Density-matrix conditions for a seven-site cluster with 12 bonds in the Hubbard model

The seven sites have one orbital each, and the 12 bonds are 1–2–3–4–5–6, 1–5, 1–7, 2–5, 2–6, 3–5, 3–6 and 4–7. The Hamiltonian is H = −t Σ hᵢⱼ + U Σ nᵢ↑nᵢ↓, where hᵢⱼ = Σσ (c†ᵢσ cⱼσ + h.c.) hops along a bond. Here t = 1 and U = 8, so energies are in units of t.

We bound E₀, the lowest energy of this finite lattice model with four electrons and any spin, by minimizing ⟨H⟩ under conditions that every two-electron density matrix obeys. The dual solutions are verified in interval arithmetic.

Bounds are rounded outwards (lower ones down, upper ones up). Gaps, gains and their percentages come from the printed numbers.

The one-electron levels are −3.683, −1.142, −0.618, 0.658, 1, 1.618 and 2.167, so four free electrons close a shell below a gap of 0.524. The best determinant found, with Sᶻ = 1, gives E₀ ≤ −6.553 and a Lanczos vector of spin 1 over 441 determinants gives E₀ ≤ −7.516, a correlation energy of 0.963.

Averaged over spin rotations and the symmetry (1↔4, 2↔3), the one- and two-electron density matrices have 365 distinct entries, which fix ⟨H⟩ and are tied by ⟨Σnᵢ⟩ = 4 and ⟨c†c(Σnᵢ − 4)⟩ = 0. Condition D asks for ⟨A†A⟩ ≥ 0 for every combination A of products cc, which gives blocks of 28 singlet and 21 triplet pairs. Alone, it lets all 6 electron pairs take the ground state of two electrons with the one-body terms divided by 3. That energy is at least −2.0812 for a singlet and −1.6085 for a triplet, so E₀ ≥ 6×(−2.0812) = −12.4872. This puts 3.61 electrons in one orbital.

Q does the same for c†c†, and G for c†c less a constant, with 49 charge and 49 spin operators. T1 and T2 ask for ⟨A†A + AA†⟩ ≥ 0 with A made of ccc or of c†cc, in which three-electron terms cancel; T2 has 343 spin-½ and 147 spin-3/2 operators. Symmetry splits the blocks further.

conditions | largest block | seconds | E₀ ≥ | gap/correlation energy
DQ | 18 | 0.08 | −8.484 | 101%
DG | 29 | 0.1 | −7.835 | 33%
DQG | 29 | 0.2 | −7.818 | 31%
DQG + T1 | 60 | 0.4 | −7.770 | 26%
DQG + T2 terms within a bond | 44 | 0.2 | −7.817 | 31%
DQG + T2 terms on any two sites | 77 | 0.5 | −7.795 | 29%
DQG + T1 + T2 | 185 | 4.5 | −7.601 | 8.8%

The optima found violate the missing conditions by these lowest eigenvalues, for A with a unit vector of coefficients over distinct products of spin orbitals.

optimum | Q (singlet, triplet) | G (charge, spin) | T1 (spin ½, 3/2) | T2 (spin ½, 3/2)
D | −0.87, −0.87 | −0.38, −3.6 | −0.92, −0.92 | −3.6, −3.6
DQ | imposed | −0.082, −0.15 | −0.053, −0.034 | −0.18, −0.21
DG | −0.040, ≥ 0 | imposed | −0.051, ≥ 0 | −0.094, −0.023
DQG | imposed | imposed | −0.019, ≥ 0 | −0.058, −0.025
DQG + T1 | imposed | imposed | imposed | −0.035, −0.022

A most violated T2 operator at the DQG optimum has 1%, 56% and 43% of its weight on one, two and three sites. Of the 0.217 that T1 and T2 gain together, T1 alone brings 22% and T2 within bonds 0.5%. Taking one block out of DQG lowers its unrounded bound by 2.562 for D's singlets, 0.349 for G's spin block, 0.069 for G's charge block, 0.029 for D's triplets and 0.016 for Q's singlets, and by under 0.001 for Q's triplets. Some of the uncertified optimal moments compare with the symmetry-averaged trial state's as follows.

moment | DQ | DQG | all five | trial state
⟨n₁⟩ | 0.597 | 0.640 | 0.654 | 0.674
⟨n₂⟩ | 0.539 | 0.532 | 0.530 | 0.534
⟨n₅⟩ | 0.531 | 0.514 | 0.515 | 0.519
⟨n₆⟩ | 0.569 | 0.528 | 0.511 | 0.470
⟨n₇⟩ | 0.628 | 0.615 | 0.607 | 0.595
⟨n₁↑n₁↓⟩ | 0.002 | 0.005 | 0.008 | 0.010
⟨n₂↑n₂↓⟩ | 0.004 | 0.014 | 0.018 | 0.020
⟨n₅↑n₅↓⟩ | 0.005 | 0.017 | 0.020 | 0.022
⟨n₆↑n₆↓⟩ | 0.004 | 0.011 | 0.013 | 0.013
⟨n₇↑n₇↓⟩ | 0.006 | 0.006 | 0.006 | 0.002
⟨h₁₂⟩ | 0.386 | 0.554 | 0.561 | 0.666
⟨h₁₅⟩ | 0.581 | 0.527 | 0.495 | 0.444
⟨h₁₇⟩ | 0.896 | 0.762 | 0.725 | 0.647
⟨h₂₃⟩ | 0.816 | 0.683 | 0.692 | 0.635
⟨h₂₅⟩ | 0.840 | 0.821 | 0.834 | 0.846
⟨S₁·S₂⟩ | −0.033 | −0.046 | −0.043 | −0.048
⟨S₁·S₅⟩ | −0.079 | −0.049 | −0.042 | −0.037
⟨S₁·S₇⟩ | −0.147 | −0.048 | −0.030 | 0.046
⟨S₂·S₃⟩ | −0.134 | −0.073 | −0.068 | −0.048
natural occupation 1 | 1.932 | 1.870 | 1.865 | 1.860
natural occupation 2 | 1.464 | 1.206 | 1.149 | 0.994
natural occupation 3 | 0.374 | 0.683 | 0.757 | 0.987
natural occupation 4 | 0.068 | 0.091 | 0.080 | 0.054

As U varies, the first three rungs give these lower bounds.

U | best determinant | trial spin | E₀ ≤ | DQ | DG | DQG | last gap/correlation energy
−4 | −12.836 | 0 | −13.478 | −26.508 | −13.578 | −13.560 | 13%
1 | −9.0387 | 0 | −9.1055 | −9.194 | −9.1121 | −9.1103 | 7.2%
2 | −8.475 | 0 | −8.687 | −8.936 | −8.718 | −8.712 | 12%
4 | −7.721 | 0 | −8.103 | −8.672 | −8.249 | −8.237 | 35%
8 | −6.553 | 1 | −7.516 | −8.484 | −7.835 | −7.818 | 31%
16 | −5.419 | 1 | −7.030 | −8.365 | −7.498 | −7.473 | 27%